Random isotopes in a harmonic maple-leaf lattice: the zero-point energy

Atoms of mass 1 on the infinite maple-leaf lattice (the 3.3.3.3.6 tiling, whose bonds form disjoint hexagons, disjoint triangles and dimers) have one displacement x each. A site has 2 hexagon bonds, 2 triangle bonds and 1 dimer bond. A bond costs ½K(x_i − x_j)², with K = 1 (hexagon), 2 (triangle) and 1 (dimer). Independently, with probability 3/4, each atom has its mass multiplied by 1/4.
Bound the quantum ground-state energy per atom, e, with ħ = 1.

Bounds and ranges, including those in percent, are rounded outwards (lower ends down, upper ends up). Gaps and other percentages come from the printed bounds.

Let ξ = 1 or 4 be the factor on an atom's inverse mass, so that ξ_k = ⟨ξᵏ⟩ = 13/4, 49/4, 193/4, 769/4, 3073/4. With D the force-constant matrix in mass-weighted coordinates, e = ½ tr √D per atom. This is 1.26258 to 1.26262 if every ξ = 1, and 2.52516 to 2.52524 if every ξ = 4. It is jointly concave in the ξ's and, as a trace norm, jointly convex in their square roots. By Jensen's inequality, the uniform crystal with ξ = 13/4 gives e ≤ 2.2763, and that with ξ = 49/16 = ⟨√ξ⟩² gives e ≥ 2.2095. The latter is also the energy of two pure domains, up to rounding.

At most μ₀ = 1 mode per atom can have ω > 0. The moments μ_k = tr Dᵏ per atom are sums over closed walks on the atoms. Staying has the weight 7/m, and stepping along a bond −K/m. Using one atom j times brings a factor ξ_j:
μ₁ = 7ξ₁ = 91/4
μ₂ = 49ξ₂ + 11ξ₁² = 11463/16
μ₃ = 343ξ₃ + 231ξ₁ξ₂ − 28ξ₁³ = 99141/4
μ₄ = 2401ξ₄ + 2156ξ₁ξ₃ + 1113ξ₂² − 612ξ₁²ξ₂ + 48ξ₁⁴ = 14285883/16
μ₅ = 16807ξ₅ + 18865ξ₁ξ₄ + 20090ξ₂ξ₃ − 3850ξ₁²ξ₃ − 4290ξ₁ξ₂² + 1020ξ₁³ξ₂ − 100ξ₁⁵ ≈ 3.291182×10⁷

Now 2e sums ω over the modes, and μ_k sums ω²ᵏ. By Hölder's inequality, e ≤ ½√(μ₀μ₁) ≤ 2.3849 and e ≥ ½√(μ₁³/μ₂) ≥ 2.0269. Polynomials that are nonnegative for ω ≥ 0 and have no odd power beyond ω, summed over the modes, do better:
(ω − 3)²(ω − 6)²(ω² + 18ω + 99) = ω⁶ − 108ω⁴ + 6075ω² − 26244ω + 32076 ≥ 0, so 52488e ≤ 32076μ₀ + 6075μ₁ − 108μ₂ + μ₃, or e ≤ 2.2423.
ω(ω − 4)²(ω − 6)²(31ω³ + 620ω² + 4444ω + 12000) = 31ω⁸ − 3368ω⁶ + 137968ω⁴ − 3200256ω² + 6912000ω ≥ 0, so 13824000e ≥ 3200256μ₁ − 137968μ₂ + 3368μ₃ − 31μ₄, or e ≥ 2.1526.

Such polynomials with n double roots need the moments up to μ_2n, and the best roots are Gauss nodes. The moments are exact, from an expansion in the fluctuations of ξ with the listed number of terms.
n | μ_2n/μ_(2n−1) | terms | e ≥ | e ≤ | gap/upper bound | seconds from n − 1 to n
2 | 36.0 | 424 | 2.155 | 2.241 | 3.8% | 0.005
3 | 37.4 | 2629 | 2.189 | 2.224 | 1.6% | 0.02
4 | 38.2 | 14774 | 2.2016 | 2.2190 | 0.78% | 0.04
5 | 38.7 | 79641 | 2.2074 | 2.2169 | 0.43% | 0.3
6 | 39.1 | 420722 | 2.2102 | 2.2161 | 0.27% | 2
7 | 39.4 | 2189497 | 2.2117 | 2.2156 | 0.18% | 10
In all, 2.2117 ≤ e ≤ 2.2156.

The random mixture lies 0.09% to 0.28% above two pure domains, so zero-point motion strictly favours demixing. At other probabilities, with n = 6 or the domains for the lower bound:
probability | μ₁ | μ₂ | e ≥ | e ≤ | excess over domains
0.1 | 9.1 | 141.09 | 1.3888 (domains) | 1.3927 | at most 0.28%
0.25 | 12.25 | 266.4375 | 1.5782 (domains) | 1.5848 | at most 0.42%
0.5 | 17.5 | 485.25 | 1.8947 | 1.9022 | 0.04% to 0.44%
0.9 | 25.9 | 861.09 | 2.3989 (domains) | 2.4026 | at most 0.16%